Proving the ground-state spin of a ring of 7 sites with bonds to first and second neighbours as a site energy varies

The seven sites have one orbital each, and the 14 bonds are 1–2–…–7, 1–3, 1–6, 1–7, 2–4, 2–7, 3–5, 4–6 and 5–7. The Hamiltonian is H = −t Σ hᵢⱼ + U Σ nᵢ↑nᵢ↓, where hᵢⱼ = Σσ (c†ᵢσ cⱼσ + h.c.) hops along a bond. Here t = 1 and U = 4, so energies are in units of t.

Let H(λ) be this Hamiltonian with the energy of sites 1, 2 and 3 raised by λ. E(S) is the finite model's lowest energy with four electrons and total spin S. Which spin is lowest at each point of 1 ≤ λ ≤ 4?

Lower bounds are rounded down, intervals where the spin is proved are rounded inwards, and those that contain a crossing outwards. Percentages come from the printed intervals.

Values on a grid prove nothing in between, but each E is a minimum of functions linear in λ, and so is concave. It therefore lies above the chord through any two lower bounds, between their points, and below the straight line ⟨H(λ)⟩ of any one trial state, whose slope is that state's occupation of the shifted sites. The lower bounds below come from verified Cholesky factorizations (the numbers of multiplets are 196 for S = 0 and 210 for S = 1; 0.3 s in all), and the lines from the lowest state at each point, rounded upwards.

λ | E(0) ≥ | line above E(0) | E(1) ≥ | line above E(1) | other spins ≥
1 | −6.6779 | −8.0293 + 1.3516λ | −6.7658 | −8.1972 + 1.4315λ | −3.7736
1.6 | −5.9009 | −7.8911 + 1.244λ | −5.9551 | −7.9902 + 1.2721λ | −3.1208
2 | −5.4640 | −7.2847 + 0.9105λ | −5.4674 | −7.799 + 1.1659λ | −2.7357
2.015 | −5.4504 | −7.2745 + 0.9054λ | −5.4499 | −7.7909 + 1.1619λ | −2.7221
2.5 | −5.0488 | −6.937 + 0.7554λ | −4.9189 | −7.4845 + 1.0263λ | −2.3171
4 | −4.1785 | −5.9265 + 0.4371λ | −3.7560 | −5.3762 + 0.4051λ | −1.4888

The lines above E(0) from λ = 2.5 and 4 meet at λ ≈ 3.1747, at a height of −4.5388. The nearest rival chord, under E(1), is at −4.3958 there and clears both ends too, so S = 0 on that whole interval. Between λ = 1.6 and 2, the chord under E(0) minus the line −7.9902 + 1.2721λ above E(1) goes from 0.05394 to −0.0180, which gives S = 1 from 1.6 up to 1.899. Between λ = 2.5 and 2.015, the chord under E(1) minus the line −6.937 + 0.7554λ above E(0) goes from 0.1296 to −0.035031, which gives S = 0 from 2.5 down to 2.119. The points were chosen one at a time, each near the middle of a long stretch that was still open. Using every interval's chords and the lines from its two ends, they decide this much:

point added | proved | share of the range left open
1 and 4 | S = 1 on (1, 1.14); S = 0 on (3.26, 4) | 71%
2 | S = 1 on (1, 1.4) and (1.94, 2); S = 0 on (3, 4) | 51%
2.5 | S = 1 on (1, 1.4) and (1.94, 2); S = 0 on (2.02, 4) | 19%
1.6 | S = 1 on (1, 2.009); S = 0 on (2.02, 4) | 0.37%
2.015 | S = 1 on (1, 2.0123); S = 0 on (2.0142, 4) | 0.063%

The triplet and the singlet cross somewhere in 2.0123 ≤ λ ≤ 2.0142. At λ = 2.015 their lines' slopes are 1.1619 and 0.9054, so raising λ favours the singlet.